The transverse-field Ising model on a cuboctahedron, at Γ = 1.5

With Pauli matrices on 12 sites, H = C − Γ Σ Xᵢ and C = Σ J ZᵢZⱼ over 24 bonds:
J = 1 on 1–3, 1–7, 2–8, 4–5, 4–9, 6–11, 8–12, 10–11
J = −1 on 1–2, 1–6, 2–3, 2–9, 3–4, 3–5, 4–10, 5–6, 5–11, 6–7, 7–8, 7–12, 8–9, 9–10, 10–12, 11–12
Bound the lowest energy E₀.

Bounds are rounded outwards (lower ones down, upper ones up), and the values g(b) are rounded down before they are summed. Errors come from the printed bounds.

C is least, −8, in 400 configurations, such as {1,4} down, which frustrates 1–2, 1–6, 2–8, 3–4, 4–10, 6–11, 8–12, 10–11. So −8 − 12×1.5 = −26 ≤ E₀ ≤ −18, the energy with every X = 1. Give each site half of its bonds' energy, of size at most ½Σ|J|. Xᵢ anticommutes with that, so E₀ ≥ −12×√(1.5² + 2²) ≥ −30.000. That ignores frustration. Sharing out only 0.25C, and bounding the rest by C's minimum, E₀ ≥ −0.75×8 − 12×√(1.5² + 0.5²) ≥ −24.974.

No off-diagonal element is positive, so E₀ ≥ min Hψ/ψ over configurations, for any ψ > 0 (Barta). Take ψ = r^(C/2) with r = 0.778. If flipping site i raises C by 2bᵢ, then Hψ/ψ = Σ g(bᵢ) with g(b) = −b/2 − 1.5×0.778ᵇ, which is at least −2.55 at b = 4, −1.908 at 2, −1.5 at 0, −1.479 at −2, −2.095 at −4. The worst configuration at each value of C:
C | configurations | down spins of the worst | Hψ/ψ
−8 | 400 | {1,4} | 3g(4) + 2g(2) + 7g(0) ≥ −21.966
−4 | 1120 | {1,3,4} | 2g(4) + 3g(2) + 4g(0) + 3g(−2) ≥ −21.261
0 | 1264 | {1,4,9} | 2g(4) + 2g(2) + 3g(0) + 4g(−2) + g(−4) ≥ −21.427
4 | 832 | {1,2,4,5,9} | g(4) + 3g(2) + g(0) + 5g(−2) + 2g(−4) ≥ −21.359
8 | 368 | {1,3,4,7,9,10} | 4g(2) + 4g(−2) + 4g(−4) ≥ −21.928
12 | 96 | {1,3,4,7,9} | g(2) + 3g(0) + 3g(−2) + 5g(−4) ≥ −21.32
16 | 16 | {1,4,5,7,9} | 2g(0) + 4g(−2) + 6g(−4) ≥ −21.486
So Barta's bound is E₀ ≥ −21.966.

The eigenvector certifies −20.95785 ≤ E₀ ≤ −20.95784. It has mean X ≈ 0.88, and weight ≈ 0.48 on the 400 minima of C. Optimized Barta and Rayleigh bounds, with sizes counted after symmetry, and errors from that upper end relative to the 2.95784 that it gains below −18:
  log ψ ∝ C (1 parameter): −21.960 (34%) and −20.909 (1.7%)
  a weight per bond (6 parameters): −21.883 (31%) and −20.913 (1.5%)
  + ZᵢZⱼ at distance 2 (16 parameters): −21.253 (10%) and −20.9541 (0.13%)
  + all ZᵢZⱼ (18 parameters): −21.222 (8.9%) and −20.9558 (0.069%)
  + any function of each bᵢ (24 parameters, 0.2 s): −21.035 (2.6%) and −20.9575 (0.011%)
Minimizing ⟨H⟩ subject only to ⟨O†O⟩ ≥ 0 needs no enumeration. It gives −21.256 (10%; 57 moments) with O spanned by 1 and single Paulis, −21.256 (10%; 169 moments) with bond ZZ too and −20.975 (0.58%; 1427 moments, 2 s) with all bond strings.

The two simple lower bounds at other fields, each retuned, with wC shared out among the sites and the rest bounded by C's minimum:
Γ | w | anticommutation ≥ | r | Barta ≥ | E₀ ≤
0.25 | 0.05 | −10.84 | 0.52 | −9.95 | −9.54
1 | 0.2 | −19.33 | 0.719 | −16.84 | −15.87
3 | 0.55 | −41.95 | 0.8645 | −38.52 | −37.70
10 | 1 | −122.38 | 0.9529 | −120.90 | −120.57